When does the finite-range well 1/√r + 1 first bind in the s wave? Pointwise and averaged bounds

Take H = −∇² − g v(r) (ħ = 1, mass ½) in the continuum in three dimensions, with v(r) = 1/√r + 1 for r < 1 and v = 0 beyond. Bound states with ℓ = 0 appear at g = g₁, g₂, …. Write the radial function at zero energy as f, and bound g₁ by iterating from f₀ = 1 − r/2. Compare the start 1 − r⁴/5, and the case of ℓ = 1.

Bounds are rounded outwards (lower ones down, upper ones up), and Temple's parameter ρ is rounded down. Errors and gaps come from the printed numbers.

Let h = Gf be the bounded solution of −h″ − 2h′/r = v f on r ≤ 1 with h′(1) = −h(1), which joins on to the radial function 1/r outside. G has a positive kernel and eigenvalues 1/gⱼ, so g₁ lies between the extremes of f/Gf for any positive f (Collatz–Wielandt). Put fₙ₊₁ = Gfₙ.

v f₀ = 1/√r + 1 − √r/2 − r/2
f₁ = 4/5 − 4r^(3/2)/15 − r²/6 + 2r^(5/2)/35 + r³/24
f₀/f₁ has its minimum (1/2)/(391/840) = 420/391 ≈ 1.0742 at r = 1, and has its maximum 1/(4/5) = 5/4 = 1.25 at r = 0.
v f₁ = 4/(5√r) + 4/5 − 4r/15 − 13r^(3/2)/30 − 23r²/210 + 83r^(5/2)/840 + r³/24
f₂ = 547/756 − 16r^(3/2)/75 − 2r²/15 + r³/45 + 26r^(7/2)/945 + 23r⁴/4200 − 83r^(9/2)/20790 − r⁵/720
f₁/f₂ has its minimum (391/840)/(50693/118800) = 387090/354851 ≈ 1.0909 at r = 1, and has its maximum (4/5)/(547/756) = 3024/2735 ≈ 1.1057 at r = 0.
v f₂ = 547/(756√r) + 547/756 − 16r/75 − 26r^(3/2)/75 − 2r²/15 + r^(5/2)/45 + 47r³/945 + 1247r^(7/2)/37800 + 617r⁴/415800 − 179r^(9/2)/33264 − r⁵/720
f₃ = 38963/58968 − 547r^(3/2)/2835 − 547r²/4536 + 4r³/225 + 104r^(7/2)/4725 + r⁴/150 − 4r^(9/2)/4455 − 47r⁵/28350 − 1247r^(11/2)/1351350 − 617r⁶/17463600 + 179r^(13/2)/1621620 + r⁷/40320
f₂/f₃ has its minimum (50693/118800)/(64440679/165110400) ≈ 1.0933 at r = 1, and has its maximum (547/756)/(38963/58968) = 42666/38963 ≈ 1.0950 at r = 0.

G is symmetric, so aᵢ₊ⱼ = ∫₀¹ r² v fᵢ fⱼ dr depends only on i + j, and each aₖ/aₖ₊₁ is a Rayleigh quotient above g₁.
a₀ = 2/5 + 1/3 − 2/7 − 1/4 + 1/18 + 1/20 = 191/630 ≈ 0.3031746
a₁ = 8/25 + 4/15 − 4/35 − 1/6 − 13/135 + 1/210 + 53/924 + 9/560 − 83/10920 − 1/336 = 748739/2702700 ≈ 0.2770337, a₀/a₁ = 819390/748739 ≈ 1.094360
a₂ ≈ 0.2532811, a₁/a₂ ≈ 1.093780
a₃ ≈ 0.2315800, a₂/a₃ ≈ 1.093709
a₄ ≈ 0.2117400, a₃/a₄ ≈ 1.093700

Temple's inequality needs a number ρ ≤ g₂. Here Tr G = ∫₀¹ r v dr = 7/6 ≈ 1.1667, so g₁ ≤ a₁/a₂ ≤ 1.094 gives g₂ ≥ 1/(7/6 − 1/1.094) ≥ 3.95. With ρ = 3.95, g₁ ≥ (ρaₖ₊₁ − aₖ)/(ρaₖ₊₂ − aₖ₊₁) if the numerator is positive, and k = 0 gives about 0.791109/0.723427. The row for fₙ gives the extremes of fₙ₋₁/fₙ, and then Temple's lower and Rayleigh's upper bound from the unrounded moments up to a₂ₙ, each pair with its relative gap.

iterate | least ratio | greatest | gap/g₁ | Temple | Rayleigh | gap/g₁
f₁ | 1.074 | 1.25 | 16% | 1.09355 | 1.093780 | 0.021%
f₂ | 1.0908 | 1.106 | 1.4% | 1.0936962 | 1.0936998 | 0.00033%
f₃ | 1.09331 | 1.0951 | 0.16% | 1.093698364 | 1.093698421 | 5.2×10⁻⁶%

A validated node count gives 1.093698398 < g₁ < 1.093698400, and g₂ ≈ 8.572. Measured from the middle of that interval, the last step divided the least ratio's error by 7.5 and Rayleigh's by 64.

Starting instead from f₀ = 1 − r⁴/5:
v f₀ = 1/√r + 1 − r^(7/2)/5 − r⁴/5
f₁ = 181/165 − 4r^(3/2)/15 − r²/6 + 4r^(11/2)/715 + r⁶/210
f₀/f₁ has its minimum 1/(181/165) = 165/181 ≈ 0.91160 at r = 0, and has its maximum (4/5)/(184/273) = 273/230 ≈ 1.1870 at r = 1.
v f₁ = 181/(165√r) + 181/165 − 4r/15 − 13r^(3/2)/30 − r²/6 + 4r⁵/715 + 311r^(11/2)/30030 + r⁶/210
f₂ = 336841/327600 − 724r^(3/2)/2475 − 181r²/990 + r³/45 + 26r^(7/2)/945 + r⁴/120 − r⁷/10010 − 622r^(15/2)/3828825 − r⁸/15120
f₁/f₂ has its minimum (181/165)/(336841/327600) = 21840/20471 ≈ 1.0669 at r = 0, and has its maximum (184/273)/(182171/298350) = 1407600/1275197 ≈ 1.1038 at r = 1.
a₀ = 2/5 + 1/3 − 4/65 − 2/35 + 2/525 + 1/275 = 2224/3575 ≈ 0.6220979
a₁ = 1640983/2900625 ≈ 0.5657343, a₀/a₁ = 19849200/18050813 ≈ 1.099629
a₂ ≈ 0.5169173, a₁/a₂ ≈ 1.094439
So a₁/a₂ gives g₁ ≤ 1.09444, an error of 0.068% instead of 0.0075%, and f₁/f₂ lies between 1.066 and 1.104, a gap of 3.5% instead of 1.4%.

For ℓ = 1, the radial function is r f, −h″ − 4h′/r = v f with h′(1) = −3h(1), and aᵢ₊ⱼ = ∫₀¹ r⁴ v fᵢ fⱼ dr. From f₀ = 1 − 3r/4:
v f₀ = 1/√r + 1 − 3√r/4 − 3r/4
f₁ = 37/180 − 4r^(3/2)/27 − r²/10 + 3r^(5/2)/55 + r³/24
f₀/f₁ has an interior minimum just above 4.36 at r ≈ 0.44, and has its maximum 1/(37/180) = 180/37 ≈ 4.8649 at r = 0.
v f₁ = 37/(180√r) + 37/180 − 4r/27 − 67r^(3/2)/270 − r²/22 + 127r^(5/2)/1320 + r³/24
f₂ = 34399/748440 − 37r^(3/2)/1215 − 37r²/1800 + 2r³/243 + 134r^(7/2)/12285 + r⁴/616 − 127r^(9/2)/44550 − r⁵/960
f₁/f₂ has an interior minimum just above 4.457 at r ≈ 0.28, and has its maximum (637/11880)/(4600891/389188800) = 20868120/4600891 ≈ 4.5357 at r = 1.
a₀ = 2/9 + 1/5 − 3/11 − 1/4 + 9/104 + 9/112 = 47849/720720 ≈ 0.06639055
a₁ = 8120381/551350800 ≈ 0.01472816, a₀/a₁ = 36604485/8120381 ≈ 4.507730
a₂ ≈ 0.0032689090, a₁/a₂ ≈ 4.505527
a₃ ≈ 0.00072561562, a₂/a₃ ≈ 4.505015
a₄ ≈ 0.00016107306, a₃/a₄ ≈ 4.504885
Tr G = 7/18 ≈ 0.38889 and g₁ ≤ a₁/a₂ ≤ 4.506 allow ρ = 5.98. Temple's quotient at f₂ is about 0.00107027/0.000237601, so the moments give 4.50448 ≤ g₁ ≤ 4.504886, while f₁/f₂ lies between 4.457 and 4.536. These gaps are 0.0090% and 1.8% of the node count's g₁ ≈ 4.5048.